Bound states of a network with one attractive vertex and four leads

The wires are AC, DE of length 2; AB, AD, BF, EF of length 3. Half-infinite leads start at A, B, D and E. A continuous ψ has the energy ∫ψ′² + Σαψ(vertex)², with α = −2 at F; α = 0 at A, B, C and E; α = 2 at D. Count the levels λ = −κ² below the continuum, and bound them.

Bounds on λ and κ are rounded outwards (lower ones down, upper ones up), and for the supersolution κ coth κℓ is rounded down and κ/sinh κℓ up. Percentages come from the printed bounds, and are rounded up.

For given vertex values, named after the vertices, the least energy is approached with ψ linear on the wires and nearly constant on the leads:

7A²/6 + 2B²/3 + C²/2 + 17D²/6 + 5E²/6 − 4F²/3 − 2AB/3 − AC − 2AD/3 − 2BF/3 − DE − 2EF/3
= (1/2)(C − A)² + (2/3)(A − B/2 − D/2)² + (1/2)(B − D/3 − 2F/3)² + (47/18)(D − 9E/47 − 2F/47)² + (104/141)(E − 25F/52)² − (45/26)F².

With one negative square, there is exactly one negative level.

Cutting every wire at its midpoint lowers all levels, and forcing ψ = 0 at a vertex's neighbours raises the lowest. Either way, each attractive vertex is left at the centre of a star, whose κ solves one equation.

vertex | cut star | pinned star
F | κ[2 tanh(3κ/2)] = 2, κ ≤ 1.082 | κ[2 coth(3κ)] = 2, κ ≥ 0.994

So −1.18 ≤ λ₁ ≤ −0.988.

For given vertex values, the least energy plus κ²∫ψ² is a quadratic form. Its matrix Q has the diagonal α + κ×(leads) + Σκ coth κℓ and the off-diagonals −κ/sinh κℓ. At κ = 1, (κ coth κℓ, κ/sinh κℓ) is (1.037, 0.276) for ℓ = 2; (1.004, 0.100) for ℓ = 3. Rounded down and applied to (1, 2, 1, 1, 2, 50), Q gives

A: 4.045×1 − 0.100×(2 + 1) − 0.276×1 = 3.469
B: 3.008×2 − 0.100×(1 + 50) = 0.916
C: 1.037×1 − 0.276×1 = 0.761
D: 5.041×1 − 0.100×1 − 0.276×2 = 4.389
E: 3.041×2 − 0.276×1 − 0.100×50 = 0.806
F: 0.008×50 − 0.100×(2 + 2) = 0

Such a positive vector with no negative row (a supersolution) makes Q positive semidefinite, so λ₁ ≥ −1. In general Q has one negative pivot for each level below −κ². Take the pivots from A to F.

At κ = 0.999 they are 4.04, 3.00, 1.02, 5.04, 3.02, 0.0014, and at 0.998 the negative one is F's −0.00063, so −0.9981 ≤ λ₁ ≤ −0.9960.

Against that upper bound, κ² of the deepest cut star overstates the binding energy by at most 18%, and the supersolution, with κ set just above the numerical ground state's, overstates it by at most 0.41%.

With R the inverse of the zero-energy form's matrix, changing one α by −1/Rᵥᵥ makes that form singular, and a level passes through zero.

vertex | α | Rᵥᵥ | the count becomes
A | 0 | 94/45 | 2 for α < −45/94 ≈ −0.479
B | 0 | 79/45 | 2 for α < −45/79 ≈ −0.570
C | 0 | 184/45 | 2 for α < −45/184 ≈ −0.245
D | 2 | 19/45 | 2 for α < −7/19 ≈ −0.368
E | 0 | 11/9 | 2 for α < −9/11 ≈ −0.818
F | −2 | −26/45 | 0 for α ≥ −7/26 ≈ −0.269